Two electrons on a ring with a barrier

Two electrons (ħ = m = 1) move in the continuum on a ring of circumference 6, with −3 ≤ x ≤ 3, in the potential v(x) = χ[−0.5, 0.5], where χ is 1 on its interval and 0 elsewhere. They have the softened Coulomb repulsion w(r) = 1/√(r² + 0.0625) along the chord r = (6/π)|sin(πΔx/6)|. E is the lowest singlet without flux. What does a flux Φ of half a quantum do?

Bounds, including those on w and one-electron levels, are rounded outwards (lower ones down, upper ones up). Gaps come from the printed numbers.

The lowest one-electron levels are:
Φ | orbital | free wavenumber | energy to first order in v | certified at least
0 | 1 | 0 | 0 + 0.167 | 0.092
0 | 2, 3 | ±(1/3)π | 0.548 + 0.167 ± 0.138 | 0.573, 0.847
0 | 4, 5 | ±(2/3)π | 2.193 + 0.167 ± 0.069 | 2.282, 2.469
½ | 1, 2 | ±(1/6)π | 0.137 + 0.167 ± 0.159 | 0.143, 0.371
Dropping w gives E ≥ 2 × 0.092 = 0.184, and w ≥ w(6/π) ≥ 0.519 raises that to 0.703.

A preliminary trial state gives E ≤ 1.09. Bazley's inequality w ≥ P[P(w + c)⁻¹P]⁻¹P − c holds for any projection P and shift c > 0. If P keeps the orbital products with energy under the cutoff 1.09 + c, all others stay at or above 1.09, and a finite matrix gives the bound. For the orbitals (1,1) alone, ⟨w⟩ ≈ 1.252 would become 1/0.8236 − 0.3 ≈ 0.914 at c = 0.3. The cutoff 1.39 keeps (1,1), (1,2), (1,3) and (2,2), where 1/(w + 0.3) ≈ [[0.824, 0, −0.125, −0.219], [0, 0.650, 0, 0], [−0.125, 0, 0.736, 0.099], [−0.219, 0, 0.099, 0.844]]. From unrounded entries and orbital energies, H becomes [[1.2122, 0, 0.1829, 0.3227], [0, 1.9042, 0, 0], [0.1829, 0, 2.0463, −0.1170], [0.3227, 0, −0.1170, 2.1295]], which gives 1.065. The final trial state's main configurations in the first eight orbitals have these uncertified weights.
orbitals | energy | in that matrix's lowest state | in the final trial state
(1,1) | 2 × 0.092 = 0.184 | 0.8632 | 0.8087
(2,2) | 2 × 0.573 = 1.146 | 0.0929 | 0.1117
(1,3) | 0.092 + 0.847 = 0.939 | 0.0439 | 0.0538
(3,3) | 2 × 0.847 = 1.694 | left out | 0.0244
(2,4) | 0.573 + 2.282 = 2.855 | left out | 0.0005
(4,4) | 2 × 2.282 = 4.564 | left out | 0.0004
(5,5) | 2 × 2.469 = 4.938 | left out | 0.0003
all others | – | under 0.0005 | 0.0002

Rayleigh–Ritz gives upper bounds, and gaps are relative to w's effect, 0.903.
c | cutoff | states | lower | upper | gap | time
0.3 | 1.39 | 4 | 1.065 | 1.142 | 8.5% | 70 ms
3 | 4.09 | 12 | 1.0848 | 1.0916 | 0.75% | 70 ms
10 | 11.09 | 34 | 1.08695 | 1.08758 | 0.070% | 40 ms
30 | 31.09 | 94 | 1.087234 | 1.087305 | 0.0079% | 60 ms
At the fixed cutoff 11.09, c = 0.5 gives 1.08464, c = 5 gives 1.08653, c = 10 gives 1.08695 and c = 11 gives only the omitted states' 11.09 − 11 = 0.09. Altogether 1.087234 ≤ E ≤ 1.087305.

The same method encloses the other states.
state | bound without w | main orbitals and weight | lower | upper | minus E
lowest triplet at Φ = 0 | 0.665 | (1,2), 99% | 1.299754 | 1.299779 | [0.212449, 0.212545]
lowest singlet at Φ = ½ | 0.286 | (1,1), 65% | 1.238124 | 1.238194 | [0.150819, 0.150960]
lowest triplet at Φ = ½ | 0.514 | (1,2), 99% | 1.152746 | 1.152776 | [0.065441, 0.065542]
The flux raises the ground state by between 0.065441 and 0.065542. The ground state is a singlet at Φ = 0 and a triplet at Φ = ½.

Other repulsions give:
w | ground state at Φ = 0 | at Φ = ½ | shift
0.1/√(r² + 0.0625) | singlet [0.30439, 0.30442] | singlet [0.42073, 0.42075] | [0.11631, 0.11636]
0.25/√(r² + 0.0625) | singlet [0.46652, 0.46656] | singlet [0.59895, 0.59900] | [0.13239, 0.13248]
0.5/√(r² + 0.0625) | singlet [0.69992, 0.69999] | triplet [0.83800, 0.83803] | [0.13801, 0.13811]
1.5/√(r² + 0.0625) | singlet [1.42640, 1.42646] | triplet [1.46130, 1.46135] | [0.03484, 0.03495]